Two qubits with XY exchange, and two modes with transverse coupling

With Pauli matrices X, Y, Z and untruncated oscillators a and b, in units of a's quantum,
H = 0.5(Z₁ + Z₂) + 0.5(X₁X₂ + Y₁Y₂) + a†a + 0.5b†b + 0.5X₂(a + a†) + 0.5(X₁ + X₂)(b + b†).
Bound the ground energy E from below, by sums of squares and by constraints on the ground state's moments.

Bounds are rounded outwards (lower ones down, upper ones up). Gaps and percentages come from the printed numbers, unless stated otherwise.

H is real and commutes with Z₁Z₂(−1)^(a†a + b†b). A Ritz state with up to 20 quanta gives E ≤ −1.9410413, which is S ≈ 0.941 below the uncoupled level at −1.000. Dropping the squares A†A with A = 0.5X₂ + a and 0.5A†A with A = X₁ + X₂ + b leaves −1.25 + 0.5(Z₁ + Z₂) − 0.5(X₁X₂ − Y₁Y₂), so E ≥ −2.6643, a gap of 0.77 S.

Any other squares A†A may be dropped too, if what remains acts on the qubits alone. Letting A combine a, a†, b, b† and qubit operators of the same symmetry gives −2.0644, closing 83% of that gap. Further terms in A, the best pair first, with the runners-up in brackets:
Z₁Z₂b and Z₁Z₂b†: −1.9990, 92% closed (in their place, the pair with Y₁Y₂b would reach about −2.0055 and that with Z₂b −2.0219).
Y₁Y₂b and Y₁Y₂b†: −1.9761, 95% closed (in their place, the pair with X₁X₂b would reach about −1.9764 and that with Z₂b −1.9853).
Z₁a and Z₁a†: −1.9700, 96% closed (in their place, the pair with iY₁X₂a would reach about −1.9701 and that with X₁X₂a −1.9726).

Pruned and rounded, such a certificate is H = R + Σ Qᵢⱼvᵢ†vⱼ, with Q positive semidefinite and given by its lower triangle:
v = (X₁, iY₁, X₂, iY₂, X₁Z₂, iZ₁Y₂, a, b, b†),
Q = [0.789; −0.301, 0.116; 0.309, −0.109, 0.884; −0.255, 0.098, −0.093, 0.084; 0.157, −0.063, −0.106, −0.053, 0.087; 0.158, −0.06, 0.057, −0.051, 0.033, 0.033; 0, 0, 0.5, 0, 0, 0, 1; 0.261, −0.093, 0.506, −0.079, −0.081, 0.049, 0, 0.407; 0.239, −0.093, −0.006, −0.079, 0.081, 0.049, 0, 0, 0.093].
Expanding reproduces H's terms with oscillators, here up to adjoints:
X₂a: 0.5
X₁b: 0.261 + 0.239 = 0.5
X₂b: 0.506 − 0.006 = 0.5
a†a: 1
b†b: 0.407 + 0.093 = 0.5
iY₁b: 0.093 − 0.093 = 0
iY₂b: 0.079 − 0.079 = 0
X₁Z₂b: −0.081 + 0.081 = 0
iZ₁Y₂b: −0.049 + 0.049 = 0
What remains is R = −2.086 − 0.012(X₁X₂ + Y₁Y₂ + Z₁Z₂), whose lowest eigenvalue gives E ≥ −2.098. This short version closes 78% of the first gap.

Allowing every A that is linear in the oscillators is the same as minimizing ⟨H⟩ over moments of degree 2 with all ⟨A†A⟩ ≥ 0, and gives −1.9691. An eigenstate also has ⟨[H, O]⟩ = 0, which that optimum violates. Of the most violated cases, these four gain most, with shares from unrounded bounds:
[H, Z₁X₂b] = −0.5Z₁ − 0.5iY₁X₂ − iY₁b − 0.5Z₁X₂b + iZ₁Y₂b − i(Y₁X₂b² + Y₁X₂b†b) has the mean −0.24. Imposed alone, it closes 47% of what is left.
[H, X₁Z₂b] = −0.5Z₂ − 0.5iX₁Y₂ − iY₂b − 0.5X₁Z₂b + iY₁Z₂b − i(X₁Y₂ab + X₁Y₂a†b + X₁Y₂b² + X₁Y₂b†b) has the mean −0.23. Imposed alone, it closes 40% of what is left.
[H, X₂b] = −0.5 − 0.5X₁X₂ − 0.5X₂b + iY₂b − iY₁Z₂b has the mean 0.076. Imposed alone, it closes 36% of what is left.
[H, X₁X₂b²] = −X₁b − X₂b − X₁X₂b² + i(X₁Y₂b² + Y₁X₂b²) has the mean 0.34. Imposed alone, it closes 30% of what is left.
A ground state has ⟨O†[H, O]⟩ ≥ 0 as well, since O cannot lower its energy. The cases that limit the fourth moments are
O = a²: ⟨X₂a†²a + 2a†²a²⟩ ≤ 0.
O = ab: ⟨0.5(X₁a†b†a + X₂a†b†a + X₂a†b†b) + 1.5a†b†ab⟩ ≤ 0.
O = b²: ⟨X₁b†²b + X₂b†²b + b†²b²⟩ ≤ 0.

In the table O runs over the products whose commutator fits the degree, and ⟨Oᵢ†[H, Oⱼ]⟩ is a positive matrix.
constraints | moments | lower bound | gap/S | time
degree 2: squares | 65 | −1.9691 | 0.030 | 20 ms
and [H, O] | 65 | −1.9433 | 0.0024 | 20 ms
and O†[H, O] | 65 | −1.9432 | 0.0023 | 60 ms
degree 4: squares alone | 291 | −1.9691 | 0.030 | 0.4 s
and O†[H, O] for O = a², ab, b² | 291 | −1.9480 | 0.0074 | 0.2 s
and [H, O] | 291 | −1.94168 | 6.8e-4 | 0.3 s
and O†[H, O] | 291 | −1.9410425 | 1.3e-6 | 1 s
Squares of degree 4 alone gain nothing, as their quartic terms cannot cancel. The solver's residuals are bounded with the ground state's ‖aᵏψ‖ ≤ 0.5ᵏ and ‖bᵏψ‖ ≤ 2ᵏ, which follow from taking those powers for O. Maximizing ⟨H⟩ under the last row's constraints gives E ≤ −1.9398 with no trial state.

With ⟨H⟩ held below the Ritz bound, the sixth row encloses these moments of the equal mixture of ground states:
moment | first row's optimum (uncertified) | proved
⟨Z₁⟩ | −0.360 | [−0.38, −0.36]
⟨Z₂⟩ | −0.288 | [−0.30, −0.28]
⟨X₁X₂⟩ | 0.906 | [0.88, 0.90]
⟨Y₁Y₂⟩ | −0.157 | [−0.111, −0.108]
⟨X₂a⟩ | −0.458 | [−0.462, −0.456]
⟨X₁b⟩ | −1.719 | [−1.74, −1.69]
⟨X₂b⟩ | −1.762 | [−1.78, −1.74]
⟨a²⟩ | 0.229 | [0.228, 0.231]
⟨a†a⟩ | 0.223 | [0.222, 0.226]